Local energies of a spin-½ Heisenberg strip with three sites and three squares per cell

Each cell n ∈ ℤ has spins aₙ, bₙ and cₙ of length ½ (ħ = 1), and

H = Σₙ [aₙ·bₙ + 0.75 (aₙ·aₙ₊₁ + bₙ·bₙ₊₁ + bₙ·cₙ + cₙ·aₙ₊₁)].

Bound the ground-state energy per cell, e, by Barta's inequality with Jastrow functions.

Bounds are rounded outwards (lower ones down, upper ones and ⟨H⟩ up), but a fraction's decimal after ≈ is rounded to the nearest. Gaps come from the printed bounds.

Turning a₁, c₁, b₂, a₃, c₃, b₄, … by π about z leaves no positive off-diagonal element. The ground state is then nonnegative, so for any ψ > 0, e is an average of the local energy Hψ/ψ per cell over configurations, and at least its minimum. A pattern lists the sites in the order a₁, b₁, c₁, a₂, … and repeats.

For ψ = 1 the local energy is 1 on ↑↑↑, −0.5 on ↑↑↓, −0.75 on ↑↓↑, 0.25 on ↑↑↑↑↑↓, −2.25 on ↑↓↑↓↑↑, −3 on ↑↓↑↓↑↓ and −1.5 on ↑↓↓↓↑↑, and a search of all patterns finds nothing lower than −3.

For ψ = Πₙ u^(2 aᶻₙbᶻₙ) v^(2 (bᶻₙcᶻₙ + cᶻₙaᶻₙ₊₁)), lowering aᶻₙ and raising bᶻₙ multiplies ψ by v^(−2cᶻₙ₋₁ + 2cᶻₙ); lowering aᶻₙ and raising aᶻₙ₊₁, by u^(−2bᶻₙ + 2bᶻₙ₊₁) v^(−2cᶻₙ₋₁ + 2cᶻₙ); lowering bᶻₙ and raising bᶻₙ₊₁, by u^(−2aᶻₙ + 2aᶻₙ₊₁) v^(−2cᶻₙ + 2cᶻₙ₊₁); lowering bᶻₙ and raising cᶻₙ, by u^(−2aᶻₙ) v^(2aᶻₙ₊₁); lowering cᶻₙ and raising aᶻₙ₊₁, by u^(2bᶻₙ₊₁) v^(−2bᶻₙ) (with the values before the move).

pattern | local energy | at u = 5/6, v = 3/4
↑↑↑ | 1 | 1.0000
↑↑↓ | 0.25 − 0.75u⁻¹v | −0.4250
↑↓↑ | −0.375 − 0.375uv⁻¹ | −0.7917
↑↑↑↑↑↓ | 0.625 − 0.375u⁻¹v | 0.2875
↑↑↑↓↓↓ | −0.125 − 0.375(u⁻²v⁻² + u⁻²v² + u⁻¹v⁻¹) | −1.9888
↑↓↑↓↑↓ | −1 − 0.5v² − 0.75(uv + u²v²) | −2.0430
↑↓↓↓↑↑ | −0.25 − 0.5v⁻² − 0.75u²v⁻² | −2.0648

Each piece of the local energy depends on at most six consecutive spins, so a configuration is a path through overlapping words, and the lowest is a cycle. The table shows a few, including the lowest from a search of them all, the pattern ↑↓↓↓↑↑, so e ≥ −223/108 ≈ −2.0648.

For ψ = Πₙ u^(2 aᶻₙbᶻₙ) v^(2 (aᶻₙaᶻₙ₊₁ + bᶻₙbᶻₙ₊₁)) w^(2 (bᶻₙcᶻₙ + cᶻₙaᶻₙ₊₁)) t^(2 bᶻₙaᶻₙ₊₁):

pattern | local energy | at u = 5/7, v = 4/5, w = 3/4, t = 9/10
↑↑↑ | 1 | 1.0000
↑↑↓ | 0.25 − 0.75u⁻¹v⁻²wt⁻¹ | −1.1172
↑↓↑ | 0.125 − 0.5v⁻⁴t² − 0.375uv⁻²w⁻¹t | −1.3660
↑↑↑↑↑↓ | 0.625 − 0.375u⁻¹v⁻²wt⁻¹ | −0.0586
↑↓↑↑↓↓ | 0.125 − 0.25(v⁻⁴w⁻²t² + v⁻⁴w²t²) − 0.375uv⁻²w⁻¹t | −1.5342
↑↓↑↓↑↓ | −1 − 0.5v⁴w²t⁻² − 0.75(uv²wt⁻¹ + u²v²w²t⁻²) | −1.5980
↑↑↑↓↓↓↓↓↑↑↑↓ | 0.25 − 0.1875(u⁻²v⁻²w⁻² + u⁻²v⁻²w² + u⁻¹w⁻¹t + u⁻¹wt⁻¹) | −1.6276

With words of ten spins, the search finds no cycle below the pattern ↑↑↑↓↓↓↓↓↑↑↑↓, so e ≥ −1.6276.

A matrix-product state of bond dimension 32 gives e ≤ −1.434. Each row below optimizes one factor for every product of z components of its type and of even degree. Distances count places in the order above. The factors printed above were simplified, so a row of the same type can do better. A gap is the distance to −1.434 as a fraction of |e| ≈ 1.434.

products | factors | e ≥ | gap | some lowest patterns | ⟨H⟩ in ψ | time
pairs, distance ≤ 1 | 3 | −2.031 | 42% | ↑↑↑↓↓↓, ↑↑↓↓↓↑, ↑↓↑↓↑↓ | −1.218 | 0.01 s
pairs, distance ≤ 2 | 6 | −1.891 | 32% | ↑↑↑↓↓↑, ↑↑↑↓↓↓, ↑↑↓↓↓↑ | −1.128 | 0.01 s
pairs, distance ≤ 3 | 9 | −1.573 | 9.7% | ↑↓↑↑↓↓, ↑↓↑↓↑↓, ↑↑↑↓↓↑↓↓↑ | −1.329 | 0.05 s
pairs, distance ≤ 4 | 12 | −1.571 | 9.6% | ↑↑↑↓↓↓, ↑↑↓↓↓↑, ↑↓↑↓↑↓ | −1.319 | 0.1 s
pairs, distance ≤ 5 | 15 | −1.554 | 8.4% | ↑↓↑↓↑↓, ↑↑↑↑↓↓↓↓↓↓↑↑, ↑↑↓↓↑↑↓↓↑↑↓↓ | −1.348 | 0.7 s
degree ≤ 4, distance ≤ 3 | 12 | −1.555 | 8.4% | ↑↑↑↓↓↓, ↑↑↓↓↓↑, ↑↓↑↓↑↓ | −1.335 | 0.06 s
degree ≤ 4, distance ≤ 4 | 24 | −1.540 | 7.4% | ↑↑↓↑↓↓, ↑↓↑↓↑↓, ↑↓↑↓↓↑ | −1.271 | 0.5 s

So local energies and that state give −1.540 ≤ e ≤ −1.434. The lower bound comes from the optimized factors of the row “degree ≤ 4, distance ≤ 4”, by a separate certificate that is not printed. For comparison, locally translation-invariant density matrices on eleven spins give e ≥ −1.474 (1 s), a gap of 0.040, which is 2.7 times narrower than the 0.106 of local energies. Altogether, with those density matrices, −1.474 ≤ e ≤ −1.434.